Casimir bounds for Ni₁₅ as a tube of 3 stacked pentagons

All 15 sites are Ni²⁺ (s = 1). H = Σ J Sᵢ·Sⱼ over 25 bonds (model values, cm⁻¹):
J = 8 on 1–2, 1–5, 2–3, 3–4, 4–5, 6–7, 6–10, 7–8, 8–9, 9–10, 11–12, 11–15, 12–13, 13–14, 14–15
J = −8 on 1–6, 2–7, 3–8, 4–9, 5–10, 6–11, 7–12, 8–13, 9–14, 10–15
Bound E₀, the lowest of its 1.4×10⁷ energies, by splitting H into solvable pieces.

Bounds are rounded outwards (lower ones down, upper ones up). Gaps, the slack and its shares come from the printed numbers.

If H is a sum of pieces, E₀ is at least the sum of their lowest eigenvalues. S(A) sums the spins on the sites A, so S(A)² = Σ s(s+1) + 2Σ Sᵢ·Sⱼ. Two such spins of sizes a and b, coupled to c (written a ⊗ b → c), have S(A)·S(B) = [c(c+1) − a(a+1) − b(b+1)]/2. Images are under the 20 symmetries generated by (2 5)(3 4)(7 10)(8 9)(12 15)(13 14), (1 2 3 4 5)(6 7 8 9 10)(11 12 13 14 15) and (1 11)(2 12)(3 13)(4 14)(5 15).

Minimizing each bond, E₀ ≥ −15×8×1×(1 + 1) − 10×8×1×1 = −320. That would need S₁·S(2,5) = −2×2 = −4, below its minimum −3.

A star is a site with some of its neighbours. A linear program shares the couplings among stars:
  4 S₁·S(2,5) ≥ −4×1×(2 + 1) = −12 [10 images]
  4 S₆·S(7,10) ≥ −4×1×(2 + 1) = −12; likewise S₇·S(6,8), S₈·S(7,9), S₉·S(8,10) and S₁₀·S(6,9)
  −8 S₁·S₆ ≥ −8×1×1 = −8; likewise S₂·S₇, S₃·S₈, S₄·S₉, S₅·S₁₀, S₆·S₁₁, S₇·S₁₂, S₈·S₁₃, S₉·S₁₄ and S₁₀·S₁₅
Pairs in several pieces get their full J: 2×4 = 8 on 1–2, 6–7 (and pairs equivalent by symmetry). So E₀ ≥ −10×12 − 5×12 − 10×8 = −260. Bicliques such as S(1,7)·S(2,6) gain nothing.

S(A)², S(B)² and S(A)·S(B) commute, so mixed pieces are solvable too, bonded or not:
  −(82/209) S₁·S(3,4,6,7,8) + (41/418) S(3,4,6,7,8)² is least at 1 ⊗ 2 → 3: −(82/209)×2 + (41/418)×6 = −41/209 [20 images]
  −(3/11) S₁·S(3,6,7,8,9) + (3/44) S(3,6,7,8,9)² is least at 1 ⊗ 2 → 3: −(3/11)×2 + (3/44)×6 = −3/22 [20 images]
  −(89/209) S₆·S(1,2,3,8,9) + (89/836) S(1,2,3,8,9)² is least at 1 ⊗ 2 → 3: −(89/209)×2 + (89/836)×6 = −89/418 [20 images]
  (706/209) S₁·S(2,5) + (353/418) S(2,5)² is least at 1 ⊗ 2 → 1: (706/209)×(−3) + (353/418)×6 = −1059/209 [10 images]
  (412/209) S₆·S(7,10) + (103/209) S(7,10)² is least at 1 ⊗ 2 → 1: (412/209)×(−3) + (103/209)×6 = −618/209 [5 images]
  −(76/11) S₁·S₆ ≥ −(76/11)×1×1 = −76/11; likewise S₂·S₇, S₃·S₈, S₄·S₉, S₅·S₁₀, S₆·S₁₁, S₇·S₁₂, S₈·S₁₃, S₉·S₁₄ and S₁₀·S₁₅
Pairs in several pieces get their full J: 2×706/209 + 4×89/418 + 2×41/209 = 8 on 1–2; 353/209 + 2×89/418 − 2×3/11 − 4×82/209 = 0 on 1–3; 2×89/418 + 2×41/209 + 2×3/22 − 2×3/11 − 2×82/209 − 2×89/209 − 76/11 = −8 on 1–6; 2×89/418 + 2×41/209 + 2×3/22 − 3/11 − 82/209 − 89/209 = 0 on 1–7; 3×89/418 + 3×41/209 + 3/22 − 2×3/11 − 82/209 − 89/209 = 0 on 1–8; 2×412/209 + 4×89/418 + 8×41/209 + 12×3/22 = 8 on 6–7; 206/209 + 4×41/209 + 12×3/22 − 8×89/209 = 0 on 6–8 (and pairs equivalent by symmetry). Subtract the squares' s(s+1) terms, (540/11)×2 = 1080/11. So E₀ ≥ −20×41/209 − 20×3/22 − 20×89/418 − 10×1059/209 − 5×618/209 − 10×76/11 − 1080/11 = −2680/11.

Any state's mean energy bounds E₀ from above. A collinear state with 2, 4, 7, 9, 12, 14 down frustrates 1–5, 6–10, 11–15 and gives −22×8 + 3×8 = −152. In a coupled state Sᵢ acts as gᵢS(A) (projection theorem), with g = 1 at first. Joining A to B adds the energy K times the product S(A)·S(B), where K = Σ J gᵢgⱼ over the bonds between them:
  Align S(1,6,11) to 3: g = 1/3, inner bonds −2×8×1 = −16.
  Align S(2,5,7,10,12,15) to 6: g = 1/6, inner bonds −4×8×1 = −32.
  Align S(3,8,13) to 3: g = 1/3, inner bonds −2×8×1 = −16.
  Align S(4,9,14) to 3: g = 1/3, inner bonds −2×8×1 = −16.
  S(3,8,13) with S(4,9,14), 3 ⊗ 3 → 3: product (12 − 12 − 12)/2 = −6, K = 3×8×(1/3)×(1/3) = 8/3, energy −16; g scales by 1/2 and 1/2.
  S(1,6,11) with S(2,5,7,10,12,15), 3 ⊗ 6 → 3: product (12 − 12 − 42)/2 = −21, K = 6×8×(1/6)×(1/3) = 8/3, energy −56; g scales by (12 − 21)/12 = −3/4 and 7/4.
  S(1,2,5,6,7,10,11,12,15) with S(3,4,8,9,13,14), 3 ⊗ 3 → 0: product (0 − 12 − 12)/2 = −12, K = 6×8×(1/6)×(7/24) = 7/3, energy −28.
So E₀ ≤ −4×16 − 32 − 56 − 28 = −180, with S = 0.

method | certified E₀ | relative gap to −209.44
25 bonds | ≥ −320.00 | 53%
+ 95 stars | ≥ −260.00 | 24%
+ 10 bicliques | ≥ −260.00 | 24%
85 pieces as above | ≥ −243.64 | 16%
SDP, ⟨O†O⟩ ≥ 0 for O linear in the spins (10 moments, <0.1 s) | ≥ −354.17 | 69%
SDP, O quadratic (339 moments, 0.6 s) | ≥ −214.93 | 2.6%
collinear | ≤ −152.00 | 27%
coupled | ≤ −180.00 | 14%
matrix-product state (80 multiplets kept, S = 0, 3 s) | ≤ −209.44 | 0

Uncertified ⟨Sᵢ·Sⱼ⟩, averaged over images, in the matrix-product state (coupled state in brackets): −1.159 (−0.833) on 1–2, 0.908 (1.000) on 1–6, −1.103 (−0.833) on 6–7. The last split's slack, −209.44 + 243.64 = 34.2, divides among its pieces by how far their means in that state (from unrounded correlations) exceed their minima:
piece | mean | minimum | share with images
(706/209) S₁·S(2,5) + (353/418) S(2,5)² | −3.93 | −1059/209 | 33%
−(76/11) S₁·S₆ | −6.27 | −76/11 | 19%
(412/209) S₆·S(7,10) + (103/209) S(7,10)² | −2.08 | −618/209 | 13%
−(89/209) S₆·S(1,2,3,8,9) + (89/836) S(1,2,3,8,9)² | 0.006 | −89/418 | 13%
−(82/209) S₁·S(3,4,6,7,8) + (41/418) S(3,4,6,7,8)² | 0.016 | −41/209 | 12%
−(3/11) S₁·S(3,6,7,8,9) + (3/44) S(3,6,7,8,9)² | 0.035 | −3/22 | 10%